Contact forces on a line: energy bounds for AABBC with masses 6 : 1 : 3

Particles on a continuous line, at zero total momentum, have H = Σpᵢ²/2mᵢ − Σgᵢⱼ δ(xᵢ − xⱼ), with ħ = 1, masses m_A = 6, m_B = 1 and m_C = 3, and couplings g_AA = 3, g_AB = 1, g_AC = 4, g_BB = 2 and g_BC = 3. Like particles are bosons. Bound the bottom E of the spectrum of AABBC, and test its stability.

Bounds given as decimals are rounded outwards (lower ones down, upper ones up), and decimal values of ε down. Percentages come from the printed numbers.

Pairs. If the kinetic energy is shared out as Σaᵢⱼpᵢⱼ², with pᵢⱼ conjugate to xᵢ − xⱼ, each attractive pair contributes at least −g²/4a. With μ the reduced mass, the naive a = 1/(8μ) drops the pairs' overall motion, and Hall and Post's a = (mᵢ + mⱼ)/(2μΣm) does not. Their optimized version also mixes spectators' momenta into each pᵢⱼ (particles are numbered alphabetically). Percentages are gaps to the best upper bound, relative to its size.
The attractive pairs AA, AB, AC, BB and BC get a = (1/24, 7/48, 1/16, 1/4, 1/6) and E ≥ −54 + 4 × (−12/7) + 2 × (−64) − 4 + 2 × (−27/2) = −1539/7 (159%), or a = (2/17, 49/204, 9/68, 2/17, 8/51) and E ≥ −153/8 + 4 × (−51/49) + 2 × (−272/9) − 17/2 + 2 × (−459/32) ≥ −120.93 (42%). With p₁₂ = (p₁ − p₂)/2, p₁₃ = (p₁ − p₃)/2 + (24/55)p₂ + (7/20)p₄ + (19/44)p₅, p₁₅ = (p₁ − p₅)/2 + (3/34)p₂ + (1/17)(p₃ + p₄), p₃₄ = (p₃ − p₄)/2 and p₃₅ = (p₃ − p₅)/2 − (93/224)(p₁ + p₂) − (75/224)p₄, the shares can be a = (0.11038, 0.10028, 0.16118, 0.27289, 0.31371), rounded down, and E ≥ −98.00 (15%).

Orderings. Cut space into the orderings of the particles, and split each contact's g into shares y and y′ for the two orderings that meet there. In one ordering, give the particles numbers u that step up by y from left to right. Completing the squares |∂ᵢΨ + 2mᵢuᵢΨ|², with Σmu shifted to 0, absorbs those shares and leaves the energy ε = −2[Σmu² − (Σmu)²/Σm], so E ≥ min ε. One choice is y = g/2. Another is Barta's, 2mᵢuᵢ = −∂ᵢ ln ψ for ψ = exp(−Σκᵢⱼ|xᵢ − xⱼ|) with κ = μg, and then ε is ψ's local energy. Mirror images are counted together.
Here κ = 9 (AA), 6/7 (AB), 8 (AC), 1 (BB) and 9/4 (BC).
ordering | ε for y = g/2 | 2mu from ψ | its ε
AABBC | −1454/17 | −131/7, −5/7, −43/28, 13/28, 41/2 | −100.56
AABCB | −1290/17 | −131/7, −5/7, −43/28, 16, 139/28 | −4099/48
AACBB | −1922/17 | −131/7, −5/7, 23/2, 83/28, 139/28 | −67.99
ABABC | −37 | −131/7, −13/4, 1, 13/28, 41/2 | −104.70
ABACB | −1019/17 | −131/7, −13/4, 1, 16, 139/28 | −89.54
ABBAC | −1181/17 | −131/7, −13/4, −5/4, 19/7, 41/2 | −105.91
ABBCA | −2741/17 | −131/7, −13/4, −5/4, 9/2, 131/7 | −67.81
ABCAB | −1919/17 | −131/7, −13/4, 0, 17, 139/28 | −70.88
ABCBA | −105 | −131/7, −13/4, 0, 13/4, 131/7 | −68.94
ACABB | −2189/17 | −131/7, −9/2, 107/7, 83/28, 139/28 | −68.75
ACBAB | −1889/17 | −131/7, −9/2, 5/4, 17, 139/28 | −69.75
BAABC | −971/17 | −139/28, −17, 1, 13/28, 41/2 | −106.64
BAACB | −1415/17 | −139/28, −17, 1, 16, 139/28 | −91.48
BABAC | −689/17 | −139/28, −17, −5/4, 19/7, 41/2 | −107.85
BACAB | −121 | −139/28, −17, 0, 17, 139/28 | −72.82
BBAAC | −1181/17 | −139/28, −83/28, −107/7, 19/7, 41/2 | −106.85
Halving is limited by ABBCA, where u = (0, 1/2, 3/2, 3, 5) and E ≥ −2[359/2 − 41²/17] = −2741/17 (90%). Barta's choice is limited by BABAC, and gives E ≥ −107.85 (27%).

Best shares. Maximizing min ε, with y + y′ ≥ g at each contact, is a convex problem, whose solution is rounded here. The last column compares its multipliers with the orderings' probabilities in the best one-term trial state, each rounded so that they add up to 1.
ordering | y | ε | probability
AABBC | 1.5, −0.523, 1, 2.617 | −85.44 | 0.017 / 0.015
AABCB | 1.5, −0.495, 3.09, 0.383 | −85.45 | 0.054 / 0.056
AACBB | 1.5, 2.247, −0.09, 1 | −85.44 | 0.114 / 0.129
ABABC | 0.11, 1.523, 0.164, 2.709 | −85.47 | 0.015 / 0.014
ABACB | 0.163, 1.495, 2.381, 0.291 | −85.44 | 0.050 / 0.050
ABBAC | 0.031, 1, 0.836, 2.58 | −85.48 | 0.013 / 0.012
ABBCA | −0.064, 1, 1.218, 1.42 | −85.45 | 0.010 / 0.011
ABCAB | 0.107, 1.595, 1.619, 1.041 | −85.42 | 0.042 / 0.046
ABCBA | −0.041, 1.782, 1.782, −0.041 | −85.45 | 0.005 / 0.006
ACABB | 1.434, 1.753, 0.45, 1 | −85.48 | 0.102 / 0.112
ACBAB | 1.422, 1.405, 0.55, 1.064 | −85.48 | 0.040 / 0.044
BAABC | 0.89, 1.5, −0.03, 2.859 | −85.44 | 0.061 / 0.053
BAACB | 0.837, 1.5, 2.409, 0.141 | −85.47 | 0.208 / 0.198
BABAC | 0.969, 0.645, 1.03, 2.578 | −85.43 | 0.051 / 0.046
BACAB | 0.893, 1.591, 1.591, 0.893 | −85.44 | 0.088 / 0.090
BBAAC | 1, 0.355, 1.5, 2.566 | −85.44 | 0.130 / 0.118
So E ≥ −85.48, and with six decimals in y, E ≥ −85.45 (0.60%, 0.1 s).

Upper bounds. The state exp(−Σ c × gap between neighbours) is continuous if each rate c depends only on the two groups that the gap separates, and an ordering then has weight Π1/c, as does its mirror image.
Barta's ψ has c = 131/7 (A|ABBC), 139/28 (B|AABC), 41/2 (C|AABB), 136/7 (AA|BBC), 615/28 (AB|ABC), 325/14 (AC|ABB), 111/14 (BB|AAC) and 587/28 (BC|AAB), and the weighted mean of its unrounded ε gives E ≤ −84.23. Rates (20, 5.1, 19, 20, 22, 23, 8.6, 20) give −84.70, and a sum of six such terms gives −84.94 (7.8 s).

Result. The same method bounds the fragments, whose energies are the break-up thresholds. For the whole cluster, −85.45 ≤ E ≤ −84.94. The thresholds obey E(AABC) ≥ −70.92, E(AAC) + E(BB) ≥ −62.22, E(ABBC) ≥ −32.26 and E(BBC) + E(AA) ≥ −23.41, and the rest are no lower than the last, so AABBC is stable by at least 14.